Three spin-½ fermions on a ring with a lattice of two wells

Three spin-½ fermions (ħ = m = 1) move in the continuum on a ring of circumference 12, with −6 ≤ x ≤ 6, in the potential v(x) = −2 cos(πx/3). They have the Rydberg-dressed repulsion w(r) = 1/[1 + (r/2)⁶] along the chord r = (12/π)|sin(πΔx/12)|. E is the lowest doublet without flux. What does a flux Φ of half a quantum do?

Bounds, including those on w and one-particle levels, are rounded outwards (lower ones down, upper ones up). Gaps come from the printed numbers.

The lowest one-particle levels are:
Φ | orbital | free wavenumber | energy to first order in v | certified at least
0 | 1 | 0 | 0 + 0 | −1.296
0 | 2, 3 | ±(1/6)π | 0.137 + 0 ± 1.000 | −1.296, 0.025
0 | 4, 5 | ±(1/3)π | 0.548 + 0 ± 0 | 0.035, 1.112
½ | 1, 2 | ±(1/12)π | 0.034 + 0 ± 0 | −1.296, −1.296
½ | 3, 4 | ±(1/4)π | 0.308 + 0 ± 0 | 0.030, 0.030
Dropping w gives E ≥ −2 × 1.296 − 1.296 = −3.888, and w ≥ w(12/π) ≥ 0.020 for each of three pairs raises that to −3.828.

A preliminary trial state gives E ≤ −2.88. Bazley's inequality w ≥ P[P(w + c)⁻¹P]⁻¹P − c holds for any projection P and shift c > 0. If P keeps the orbital products with energy under the cutoff −2.88 + 3c, all others stay at or above −2.88, and a finite matrix gives the bound. Projected singly, the pairs in the orbitals (1,1,2), even or odd under exchange, would trade means for harmonic means:
pair | number | ⟨w⟩ | 1/⟨1/(w + 0.1)⟩ − 0.1
(1,1) even | 1 | 0.493 | 0.121
(1,2) odd | 1.5 | 0.493 − 0.469 ≈ 0.024 | 0.024
(1,2) even | 0.5 | 0.493 + 0.469 ≈ 0.962 | 0.940
First order is about −3.888 + 0.493 + 1.5 × 0.024 + 0.5 × 0.962 ≈ −2.878. The cutoff −2.58 keeps two doublets and gives −2.900. The best trial state's main configurations in the first eight orbitals have these uncertified weights.
orbitals | energy | in that matrix's lowest state | in the best trial state
(1,1,2) | −2 × 1.296 − 1.296 = −3.888 | 1.0000 | 0.9979
(1,2,5) | −1.296 − 1.296 + 1.112 = −1.480 | left out | 0.0008
(1,3,4) | −1.296 + 0.025 + 0.035 = −1.236 | left out | 0.0005
(2,3,3) | −1.296 + 2 × 0.025 = −1.246 | left out | 0.0003
(2,4,4) | −1.296 + 2 × 0.035 = −1.226 | left out | 0.0002
all others | – | under 0.0005 | 0.0003

Rayleigh–Ritz gives upper bounds, and gaps are relative to w's effect, 1.01.
c | cutoff | states | lower | upper | gap | time
0.1 | −2.58 | 2 | −2.900 | −2.876 | 2.4% | 40 ms
0.3 | −1.98 | 10 | −2.893 | −2.876 | 1.7% | 30 ms
0.7 | −0.78 | 26 | −2.8819 | −2.8803 | 0.16% | 30 ms
1.5 | 1.62 | 104 | −2.88118 | −2.88050 | 0.067% | 50 ms
3 | 6.12 | 439 | −2.880724 | −2.880690 | 0.0034% | 0.16 s
5 | 12.12 | 1152 | −2.8807057 | −2.8806972 | 0.00084% | 1.0 s
So −2.8807057 ≤ E ≤ −2.8806972. The trial state has ⟨Σw⟩ ≈ 1.00 and largest natural occupations 1.998, 1.000, 0.001, 0.001.

The same method encloses the other states.
state | bound without w | main orbitals and weight | lower | upper | minus E
lowest quartet at Φ = 0 | −2.567 | (1,2,3), 99% | −1.7267319 | −1.7267261 | [1.1539653, 1.1539796]
lowest doublet at Φ = ½ | −3.888 | degenerate | −2.8804188 | −2.8804101 | [0.0002784, 0.0002956]
lowest quartet at Φ = ½ | −2.562 | degenerate | −1.7180376 | −1.7180314 | [1.1626596, 1.1626743]
The flux raises the ground state by between 0.0002784 and 0.0002956. The ground state is a doublet at both fluxes.

Other repulsions give:
w | ground state at Φ = 0 | at Φ = ½ | shift
0.1/[1 + (r/2)⁶] | doublet [−3.78606, −3.78604] | doublet [−3.78590, −3.78589] | [0.00014, 0.00017]
0.25/[1 + (r/2)⁶] | doublet [−3.63461, −3.63460] | doublet [−3.63445, −3.63443] | [0.00015, 0.00018]
0.5/[1 + (r/2)⁶] | doublet [−3.38266, −3.38264] | doublet [−3.38246, −3.38243] | [0.00018, 0.00023]
1.5/[1 + (r/2)⁶] | doublet [−2.38215, −2.38209] | doublet [−2.38172, −2.38166] | [0.00037, 0.00049]